Testing second-order perturbation theory for a quadratic-plus-quartic potential in three dimensions

(a) A particle in three dimensions has H = −∇² + V with V = r⁴/20 + r² (ħ²/2m = 1). E₀ is its lowest energy with angular momentum ℓ = 3. Let C be the energy through second order in P = r⁴/20. First order is too high and the second-order term is negative, which suggests E₀ ≥ C. Prove or refute this.
(b) As in (a), with V = r⁴/5 + r² and P = r⁴/5.

Bounds are rounded outwards (lower ones down, upper ones up), and in the proof C is rounded towards E₀. Gaps and percentages come from the rounded numbers as printed.

(a) Writing ψ = r³Yf(r), with Y a spherical harmonic, makes f a radial function in 9 dimensions, with ∇²f = f″ + 8f′/r and weight r⁸.

Without P the state is φ = e^(−r²/2), at energy 9. Averaging over the normalized φ², ⟨rⁿ⁺²⟩/⟨rⁿ⟩ = (n + 9)/2, so ⟨r²⟩ = 9/2, ⟨r⁴⟩ = 99/4, ⟨r⁶⟩ = 1287/8 and ⟨r⁸⟩ = 19305/16. Then the first order is ⟨r⁴/20⟩ = 99/80. The correction gφ solves −∇²g + 2rg′ = 99/80 − r⁴/20, and matching powers gives g = −r⁴/160 − 11r²/160. The second order is
  ⟨g(P − 99/80)⟩ = ⟨−r⁸/3200 − 11r⁶/3200 + 99r⁴/12800 + 1089r²/12800⟩ = −3861/10240 − 14157/25600 + 9801/51200 + 9801/25600 = −2277/6400
so C = 9 + 99/80 − 2277/6400 = 63243/6400 < 9.8818.

For real W(r), integrating ‖f′ + Wf‖² by parts gives H = A†A + U, with A = d/dr + W and U = V + div W − W², where div W = W′ + 8W/r (it is enough to treat f that vanish near r = 0). As A†A ≥ 0, E₀ ≥ inf U, and a number lies under U if the difference can be written with no negative term. With W = br² + ar, U = (1/20 − b²)r⁴ − 2abr³ + (1 − a²)r² + 10br + 9a, and inf U is largest near a = 1.10 and b = 0.0430. For W = r²/32 + 9r/8,
  div W = 5r/16 + 81/8 and W² = r⁴/1024 + 9r³/128 + 81r²/64
  U = 251r⁴/5120 − 9r³/128 − 17r²/64 + 5r/16 + 81/8
  U − 99/10 = (r − 2)²(251r²/5120 + 161r/1280 + 19/768) + (1/60)(r − 11/4)² ≥ 0
so E₀ ≥ 99/10 = 9.9. That exceeds C, so the claim is true here.

Upper bound. The mean energy of any trial state is at least E₀. The state f = e^(−ar²/2) has ⟨rⁿ⁺²⟩/⟨rⁿ⟩ = (n + 9)/(2a), and kinetic energy 9a/2. So ⟨H⟩ = 9a/2 + 99/(80a²) + 9/(2a), which has a minimum near a = 1.21, and a = 6/5 gives E₀ ≤ 27/5 + 55/64 + 15/4 = 3203/320 < 10.0094.

A more flexible state does better. Take f = (1 + r²/8)φ with φ = e^(−11r²/16), so that f′/φ = −11r³/64 − 9r/8. Averaging over the normalized φ², ⟨rⁿ⁺²⟩/⟨rⁿ⟩ = 4(n + 9)/11, so ⟨r²⟩ = 36/11, ⟨r⁴⟩ = 144/11, ⟨r⁶⟩ = 7488/121 and ⟨r⁸⟩ = 449280/1331. Then
  norm = ⟨r⁴/64 + r²/4 + 1⟩ = 9/44 + 9/11 + 1 = 89/44
  kinetic = ⟨121r⁶/4096 + 99r⁴/256 + 81r²/64⟩ = 117/64 + 81/16 + 729/176 = 7767/704
  potential = ⟨r⁸/1280 + 9r⁶/320 + 3r⁴/10 + r²⟩ = 351/1331 + 1053/605 + 216/55 + 36/11 = 61254/6655
and E₀ ≤ (7767/704 + 61254/6655)/(89/44) < 10.0048.

So 9.9000 ≤ E₀ ≤ 10.0048, a gap of 1.0% of the height above the bottom of the well. Numerically (uncertified) E₀ ≈ 10.00372. On the same scale the lower bound misses it by 1.0%, and the upper bounds 10.0094 and 10.0048 by 0.057% and 0.011%. C ≈ 9.88172 lies below the numerical E₀ by 1.2% of that scale.

(b) Without P the state is φ = e^(−r²/2), at energy 9. Averaging over the normalized φ², ⟨rⁿ⁺²⟩/⟨rⁿ⟩ = (n + 9)/2, so ⟨r²⟩ = 9/2, ⟨r⁴⟩ = 99/4, ⟨r⁶⟩ = 1287/8 and ⟨r⁸⟩ = 19305/16. Then the first order is ⟨r⁴/5⟩ = 99/20. The correction gφ solves −∇²g + 2rg′ = 99/20 − r⁴/5, and matching powers gives g = −r⁴/40 − 11r²/40. The second order is
  ⟨g(P − 99/20)⟩ = ⟨−r⁸/200 − 11r⁶/200 + 99r⁴/800 + 1089r²/800⟩ = −3861/640 − 14157/1600 + 9801/3200 + 9801/1600 = −2277/400
so C = 9 + 99/20 − 2277/400 = 3303/400 = 8.2575.

With W = ar, U = r⁴/5 + (1 − a²)r² + 9a, and inf U is largest near a = 1.49. For W = 3r/2,
  div W = 27/2 and W² = 9r²/4
  U = r⁴/5 − 5r²/4 + 27/2
  U − 739/64 = r⁴/5 − 5r²/4 + 125/64 = (1/5)(r² − 25/8)² ≥ 0
so E₀ ≥ 739/64 > 11.5468. That exceeds C, so the claim is true here.

Upper bound. The state f = e^(−ar²/2) has ⟨rⁿ⁺²⟩/⟨rⁿ⟩ = (n + 9)/(2a), and kinetic energy 9a/2. So ⟨H⟩ = 9a/2 + 99/(20a²) + 9/(2a), which has a minimum near a = 1.55, and a = 3/2 gives E₀ ≤ 27/4 + 11/5 + 3 = 239/20 = 11.95.

A more flexible state does better. Take f = (1 + 3r²/8)φ with φ = e^(−15r²/16), so that f′/φ = −45r³/64 − 9r/8. Averaging over the normalized φ², ⟨rⁿ⁺²⟩/⟨rⁿ⟩ = 4(n + 9)/15, so ⟨r²⟩ = 12/5, ⟨r⁴⟩ = 176/25, ⟨r⁶⟩ = 9152/375 and ⟨r⁸⟩ = 36608/375. Then
  norm = ⟨9r⁴/64 + 3r²/4 + 1⟩ = 99/100 + 9/5 + 1 = 379/100
  kinetic = ⟨2025r⁶/4096 + 405r⁴/256 + 81r²/64⟩ = 3861/320 + 891/80 + 243/80 = 8397/320
  potential = ⟨9r⁸/320 + 93r⁶/320 + 19r⁴/20 + r²⟩ = 1716/625 + 4433/625 + 836/125 + 12/5 = 11829/625
and E₀ ≤ (8397/320 + 11829/625)/(379/100) < 11.9175.

So 11.5468 ≤ E₀ ≤ 11.9175, a gap of 3.1% of the height above the bottom of the well. Numerically (uncertified) E₀ ≈ 11.91547. On the same scale the lower bound misses it by 3.1%, and the upper bounds 11.9500 and 11.9175 by 0.29% and 0.017%. C = 8.2575 lies below the numerical E₀ by 31% of that scale.